Building Bazley's bound for ¹Σ⁺, ³Σ⁺ and ³Π in LiHe₃⁷⁺ (line with spacings R, 2R and R, R = 1 bohr)

Two electrons move in the continuum around fixed nuclei: Li, He(1), He(2) and He(3) lie on a line in that order, with spacings R, 2R and R, where R = 1. In atomic units Ĥ = h₁ + h₂ + 1/r₁₂, with h = −∇²/2 − 3/r_Li − 2/r_He(1) − 2/r_He(2) − 2/r_He(3). Energies omit the nuclear repulsion, 4/1 + 6/1 + 4/2 + 4/3 + 6/3 + 6/4 ≈ 16.833. The point group is C∞v, of whose rotations about the z axis only multiples of 45° are used to sort the states. In each of the sectors ¹Σ⁺ (totally symmetric), ³Σ⁺ and ³Π (transforming like x), the levels are E₀ ≤ E₁ ≤ …, with each multiplet counted once. Which configurations carry the lower bound on E₀?

Bounds are rounded outwards (lower ones down, upper ones up). Gaps and percentages come from the printed numbers.

The states of h below −2.4 are counted by the eigenvalues above 1 of its Birman–Schwinger kernel. Expanding that in 1540 Sturmians, with a bound on the rest, shows that eigenvalue number 17 is at most 0.97, so there are only 16: 8×σ + 3×π + δ. Gaussian orbitals |i⟩ approximate those, and 3×π + 4×σ more, marked °, allow for correlation. Bounds on their residuals prove h ≥ Σ eᵢ|i⟩⟨i| − 2.4(1 − P), where P projects on all 26. These are the main ones used below, with their radius about the centre of charge, their mean inverse distance from each kind of centre (which shows where they sit) and their e:

orbital | √⟨r²⟩ | ⟨1/r_Li⟩ | ⟨1/r_He(1)⟩ | ⟨1/r_He(2)⟩ | ⟨1/r_He(3)⟩ | e
1σ | 1.68 | 2.71 | 1.33 | 0.36 | 0.27 | −7.899
2σ | 1.68 | 0.35 | 0.51 | 1.87 | 1.38 | −6.172
3σ | 1.34 | 1.33 | 1.91 | 0.55 | 0.44 | −5.682
4σ | 1.96 | 0.38 | 0.56 | 1.21 | 1.57 | −4.424
1π | 1.7 | 0.83 | 0.89 | 0.44 | 0.32 | −3.908
2π | 2.0 | 0.44 | 0.49 | 0.78 | 0.64 | −3.375
5σ | 2.1 | 0.64 | 0.75 | 0.63 | 0.43 | −3.373
6σ | 2.3 | 0.72 | 0.59 | 0.68 | 0.46 | −2.987
7σ | 2.4 | 0.63 | 0.65 | 0.46 | 0.41 | −2.773
3π | 2.3 | 0.55 | 0.55 | 0.53 | 0.51 | −2.696
4π° | 1.9 | 0.73 | 1.00 | 0.51 | 0.36 | −2.194
10σ° | 2.3 | 1.66 | 0.91 | 0.52 | 0.42 | −1.408
6π° | 2.2 | 1.27 | 0.82 | 0.38 | 0.30 | −1.357
11σ° | 2.3 | 0.99 | 0.87 | 1.22 | 0.81 | −1.134

Without repulsion a configuration has its bare energy, the sum of its e. A state with an electron outside P is only known to lie above −7.899 − 2.4 = −10.299, a ceiling on every bound from these orbitals. Bazley's projection restores part of the repulsion: by Cauchy–Schwarz, 1/r₁₂ is at least the operator that is (Q r₁₂ Q)⁻¹ on a set Q of configurations and 0 elsewhere, so that replacement lowers every level. A bound is set either by an eigenvalue of the matrix inside Q or by something left outside. Q starts from the lowest configuration. Each later step adds the lowest one outside if that holds the bound down, and otherwise the one that gains most at that step. The first few give a certificate: with their bare energies D on a diagonal and a rounded matrix M ≥ Q r₁₂ Q, completing squares in D + M⁻¹ − x leaves as many negative ones as there are eigenvalues below x. That is done with the exact M⁻¹ and shown rounded, without terms under 0.0005, and rounding M and x can leave it a little below the table's row for the same configurations. The conclusions use each table's last row, and not these short certificates.

¹Σ⁺ has 12·13/2 (σ⊗σ) + 6·7/2 (π⊗π) + 1·2/2 (δ⊗δ) = 100 configurations. From above, 256 correlated Gaussians give −14.2402, which leaves 1.5578 to recover from bare (1σ)².

added to Q | its bare energy | bound set by | E₀ ≥ | recovered
(1σ)² | −7.899 − 7.899 = −15.798 | Q's matrix | −14.537 | 80.9%
(3σ)² | −5.682 − 5.682 = −11.364 | Q's matrix | −14.517 | 82.2%
1σ 3σ | −7.899 − 5.682 = −13.581 | Q's matrix | −14.501 | 83.3%
1σ 10σ° | −7.899 − 1.408 = −9.307 | Q's matrix | −14.486 | 84.2%
1σ 5σ | −7.899 − 3.373 = −11.272 | Q's matrix | −14.465 | 85.6%
1σ 6σ | −7.899 − 2.987 = −10.886 | Q's matrix | −14.446 | 86.8%
1σ 11σ° | −7.899 − 1.134 = −9.033 | Q's matrix | −14.434 | 87.6%
all 100 |  | Q's matrix | −14.355 | 92.6%

For the first three, with x = −14.503:

rows of M | rows of M⁻¹, to four decimals | diagonal of D + M⁻¹ − x
0.794  −0.146  0.161 | 1.3158  0.1229  −0.1663 | 0.0208
−0.146  1.330  −0.172 | 0.1229  0.7782  0.0994 | 3.9172
0.161  −0.172  1.147 | −0.1663  0.0994  0.9101 | 1.8321

The quadratic form is about 3.917(v₂ + 0.031v₁ + 0.025v₃)² + 1.830(v₃ − 0.093v₁)² + 0.0012v₁². Outside Q nothing is below 1σ 2σ at −14.071, so E₀ ≥ −14.503, against the table's −14.501.

³Σ⁺ has 12·11/2 (σ⊗σ) + 6·5/2 (π⊗π) = 81 configurations. From above, 256 correlated Gaussians give −13.7251, which leaves 0.3459 to recover from bare 1σ 2σ.

added to Q | its bare energy | bound set by | E₀ ≥ | recovered
1σ 2σ | −7.899 − 6.172 = −14.071 | Q's matrix | −13.746 | 94.0%
1σ 4σ | −7.899 − 4.424 = −12.323 | Q's matrix | −13.741 | 95.4%
2σ 3σ | −6.172 − 5.682 = −11.854 | Q's matrix | −13.737 | 96.6%
1σ 3σ | −7.899 − 5.682 = −13.581 | Q's matrix | −13.734 | 97.4%
3σ 4σ | −5.682 − 4.424 = −10.106 | Q's matrix | −13.734 | 97.4%
2σ 5σ | −6.172 − 3.373 = −9.545 | Q's matrix | −13.734 | 97.4%
1σ 7σ | −7.899 − 2.773 = −10.672 | Q's matrix | −13.734 | 97.4%
all 81 |  | Q's matrix | −13.733 | 97.7%

For the first three, with x = −13.739:

rows of M | rows of M⁻¹, to four decimals | diagonal of D + M⁻¹ − x
3.09  −0.43  −0.37 | 0.3356  0.0448  0.0476 | 0.0036
−0.43  3.20  0.02 | 0.0448  0.3185  0.0039 | 1.7345
−0.37  0.02  2.59 | 0.0476  0.0039  0.3929 | 2.2779

The quadratic form is about 2.278(v₃ + 0.021v₁ + 0.002v₂)² + 1.734(v₂ + 0.026v₁)² + 0.0014v₁². Outside Q nothing is below 1σ 3σ at −13.581, so E₀ ≥ −13.739, against the table's −13.737.

³Π has 12·6 (σ⊗π) + 6·1 (π⊗δ) = 78 configurations. From above, 256 correlated Gaussians give −11.1384, which leaves 0.6686 to recover from bare 1σ 1π.

added to Q | its bare energy | bound set by | E₀ ≥ | recovered
1σ 1π | −7.899 − 3.908 = −11.807 | 1σ 2π | −11.274 | 79.7%
1σ 2π | −7.899 − 3.375 = −11.274 | Q's matrix | −11.186 | 92.9%
1σ 4π° | −7.899 − 2.194 = −10.093 | Q's matrix | −11.175 | 94.5%
1π 5σ | −3.908 − 3.373 = −7.281 | Q's matrix | −11.171 | 95.1%
3σ 2π | −5.682 − 3.375 = −9.057 | Q's matrix | −11.169 | 95.4%
3σ 3π | −5.682 − 2.696 = −8.378 | Q's matrix | −11.167 | 95.7%
3σ 6π° | −5.682 − 1.357 = −7.039 | Q's matrix | −11.165 | 96.0%
all 78 |  | Q's matrix | −11.152 | 98.0%

For the first three, with x = −11.176:

rows of M | rows of M⁻¹, to four decimals | diagonal of D + M⁻¹ − x
1.585  −0.450  −0.300 | 0.6822  0.1070  0.1104 | 0.0512
−0.450  2.881  −0.012 | 0.1070  0.3639  0.0196 | 0.2659
−0.300  −0.012  1.865 | 0.1104  0.0196  0.5541 | 1.6371

The quadratic form is about 1.637(v₃ + 0.067v₁ + 0.012v₂)² + 0.266(v₂ + 0.398v₁)² + 0.0017v₁². Outside Q nothing is below 1σ 3π at −10.595, so E₀ ≥ −11.176, against the table's −11.175.

Taking out of the full Q every configuration with an orbital of one symmetry lowers the bounds by:

orbitals | ¹Σ⁺ | ³Σ⁺ | ³Π
σ | 1.443 (to bare (1σ)²) | 0.338 (to bare 1σ 2σ) | 0.655 (to bare 1σ 1π)
π | 0.030 | under 0.001 | 0.655 (to bare 1σ 1π)
δ | under 0.001 | unused | 0.001

The full bounds took 22 s. In the vector that attains each (uncertified), the slack comes from the projected repulsion and from replacing h by e. Those two parts reach from the unrounded bound up to that vector's own true energy, and so need not add up to the gap to the Gaussians' upper bound. That gap is also given relative to the ionization energy (the ion's ground energy, from a separate trial function, less this level's upper bound: −7.896 + 14.240 = 6.344 for ¹Σ⁺, −7.896 + 13.725 = 5.829 for ³Σ⁺, −7.896 + 11.138 = 3.242 for ³Π).

sector | leading weights | true − projected repulsion | ⟨h₁ + h₂⟩ − bare | gap
¹Σ⁺ | (1σ)² 0.971, 1σ 3σ 0.014, 1σ 2σ 0.0059 | 1.4826 − 1.3571 = 0.1255 | 0.0083 | 0.1148 (1.8%)
³Σ⁺ | 1σ 2σ 0.986, 1σ 3σ 0.012, 1σ 4σ 0.00067 | 0.3309 − 0.3303 = 0.0006 | 0.0067 | 0.0079 (0.14%)
³Π | 1σ 1π 0.816, 1σ 2π 0.177, 1σ 4π° 0.0043 | 0.5582 − 0.5493 = 0.0089 | 0.0084 | 0.0136 (0.42%)